Bounds on the magnetization curve of the spin-1/2 Heisenberg antiferromagnet on the stacked square-hexagon-dodecagon lattice, J = (1, 1/2, 1/4, 1/3)

Spins 1/2 sit on the infinite stacked square-hexagon-dodecagon lattice (identical layers directly above each other). Its 3D cell has twelve sites (A1 to A12), and A10(−1,1,0) is A10 shifted by (−1,1,0) cells. Each cell's 30 bonds form four symmetry classes:
class 1, J₁ = 1: A1–A4, A2–A3, A5–A6, A7–A9, A8–A11, A10–A12 (in a layer, making dimers)
class 2, J₂ = 1/2: A1–A2, A3–A4, A5–A11, A6–A8, A7–A10, A9–A12 (in a layer, making dimers)
class 3, J₃ = 1/4: A1–A5, A2–A10(−1,1,0), A3–A8(0,1,0), A4–A9, A6–A7, A11–A12(−1,0,0) (in a layer, making dimers)
class 4, J₄ = 1/3: A1–A1(0,0,1), A2–A2(0,0,1), A3–A3(0,0,1), A4–A4(0,0,1), A5–A5(0,0,1), A6–A6(0,0,1), A7–A7(0,0,1), A8–A8(0,0,1), A9–A9(0,0,1), A10–A10(0,0,1), A11–A11(0,0,1), A12–A12(0,0,1) (between layers, making chains)
H = Σ J Sᵢ·Sⱼ − h Σ Sᶻᵢ counts each bond once, with ħ = 1. Bound the ground-state energy per site e at every h ≥ 0, and the field h* at which all spins become polarized.

Decimal bounds and ranges are rounded outwards (lower ends down, upper ends up). Gaps come from the rounded bounds.

Let c₁, c₂, c₃, c₄ be the mean of ⟨S·S⟩ over each class, and m that of ⟨Sᶻ⟩. Then e = (1/2)c₁ + (1/4)c₂ + (1/8)c₃ + (1/3)c₄ − hm. A piece with total spin T has Tᶻ ≤ T, so any rising line under its levels, plotted against T, is an operator inequality in Tᶻ. Averaged over the piece's symmetry copies, it holds for these means in any state. S₁, S₂, … are a piece's spins as listed, and a sum of spins shares its letter with its quantum number.

The bond A1–A4 has levels −3/4, 1/4 at T = 0, 1, so c₁ ≥ max[−3/4, 2m − 3/4].
The bond A1–A2 likewise gives c₂ ≥ max[−3/4, 2m − 3/4].
The bond A1–A5 likewise gives c₃ ≥ max[−3/4, 2m − 3/4].
The bond A1–A1(0,0,1) likewise gives c₄ ≥ max[−3/4, 2m − 3/4].
(a) On the five-arm star {A1, A2, A4, A5, A1(0,0,1), A1(0,0,−1)}, K = S₂+…+S₆ and T = S₁+K give S₁·K = (1/2)T(T+1) − (1/2)K(K+1) − 3/8. Its lowest level for each T is −3/4, −5/4, −7/4, 5/4 at T = 0, 1, 2, 3, and Tᶻ averages to 6m. So
  c₁ + c₂ + c₃ + 2c₄ ≥ max[−7/4, 18m − 31/4].
(b) On the square {A1, A3, A2, A4} (opposite corners first), K = S₁+S₂, L = S₃+S₄ and T = K+L give K·L = (1/2)T(T+1) − (1/2)L(L+1) − (1/2)K(K+1). Its lowest level for each T is −2, −1, 1 at T = 0, 1, 2, and Tᶻ averages to 4m. So
  2c₁ + 2c₂ ≥ max[−2, 4m − 2, 8m − 3].
(c) The square {A1, A4(0,0,1), A4, A1(0,0,1)} (opposite corners first) has the levels of (b), and Tᶻ averages to 4m. So
  2c₁ + 2c₄ ≥ max[−2, 4m − 2, 8m − 3].

Minimizing e under these, with c₁ ≤ 1/4, c₂ ≤ 1/4, c₃ ≤ 1/4, c₄ ≤ 1/4 and |m| ≤ 1/2, gives a broken line:
h | optimal c₁, c₂, c₃, c₄ | optimal m | e ≥
0 to 3/4 | −3/4, −1/4, −1/4, −1/4 | 0 | −53/96
3/4 to 13/12 | −1/2, −1/4, −1/2, −1/4 | 1/8 | −11/24 − (1/8)h
13/12 to 17/12 | −1/4, −3/8, −3/8, −3/8 | 3/16 | −25/64 − (3/16)h
17/12 to 29/12 | −1/4, −1/4, −1/4, −1/4 | 1/4 | −29/96 − (1/4)h
above 29/12 | 1/4, 1/4, 1/4, 1/4 | 1/2 | 29/96 − (1/2)h
As e is concave in h, and its slope is at least −1/2, only the corners need proof, each by a positive combination of the inequalities:
  h = 0: e = (1/6)c₁ + (1/8)(c₁ + c₂ + c₃ + 2c₄) + (1/8)(c₁ + c₂) + (1/12)(c₁ + c₄) ≥ −1/8 − 7/32 − 1/8 − 1/12 = −53/96
  h = 3/4: e = (1/6)(c₁ − 2m) + (1/8)(c₁ + c₂ + c₃ + 2c₄) + (1/8)(c₁ + c₂ − 2m) + (1/12)(c₁ + c₄ − 2m) ≥ −1/8 − 7/32 − 1/8 − 1/12 = −53/96
  h = 13/12: e = (1/12)(c₃ − 2m) + (1/24)(c₁ + c₂ + c₃ + 2c₄) + (5/24)(c₁ + c₂ − 2m) + (1/4)(c₁ + c₄ − 2m) ≥ −1/16 − 7/96 − 5/24 − 1/4 = −19/32
  h = 17/12: e = (1/8)(c₃ − 2m) + (1/12)(c₄ − 2m) + (1/4)(c₁ + c₂ − 2m) + (1/4)(c₁ + c₄ − 2m) ≥ −3/32 − 1/16 − 1/4 − 1/4 = −21/32
  h = 29/12: e = (1/2)(c₁ − 2m) + (1/4)(c₂ − 2m) + (1/8)(c₃ − 2m) + (1/3)(c₄ − 2m) ≥ −3/8 − 3/16 − 3/32 − 1/4 = −29/32

Trial states give upper bounds. In the cone state the spins have azimuth 0° at A1, 180° at A2, 0° at A3, 180° at A4, 180° at A5, 0° at A6, 180° at A7, 180° at A8, 0° at A9, 0° at A10, 0° at A11, 180° at A12, advancing by 0°, 0° and 180° per cell along the axes, and one polar angle θ. So e ≤ −(29/96) sin²θ + (29/96) cos²θ − (1/2)h cos θ, which is least at cos θ = (12/29)h, up to 1.
State 1 has each class-1 bond at its lowest level with T = Tᶻ = 0: c₁ = −3/4, c₂ = 0, c₃ = 0, c₄ = 0 and m = 0, so e ≤ −3/8.
State 2 has all spins up: c₁ = 1/4, c₂ = 1/4, c₃ = 1/4, c₄ = 1/4 and m = 1/2, so e ≤ 29/96 − (1/2)h.

The pieces are added one at a time below. Gaps are relative to 0.375, the size of the trial energy at h = 0. The last column is what the inequalities allow once e is at most the trial energy, before that is rounded.
h | e ≥ from bonds | with (a) | with (b) | with (c) | e ≤ | gap | m over its saturated value
0 | −0.907 | −0.615 | −0.573 | −0.553 | −0.375 (state 1) | 47% | ≤ 0.40
0.5 | −0.907 | −0.615 | −0.573 | −0.553 | −0.375 (state 1) | 47% | ≤ 0.56
1 | −0.907 | −0.636 | −0.610 | −0.584 | −0.405 (cone) | 48% | ≤ 0.71
1.5 | −0.907 | −0.723 | −0.704 | −0.678 | −0.534 (cone) | 38% | ≤ 0.82
2 | −0.907 | −0.823 | −0.803 | −0.803 | −0.715 (cone) | 23% | 0.26 to 0.92

Above h = 29/12 the lower bound equals the polarized state's energy, so h* ≤ 29/12 < 2.417. The cone is lower than that state up to h = 29/12. So h* = 29/12 exactly.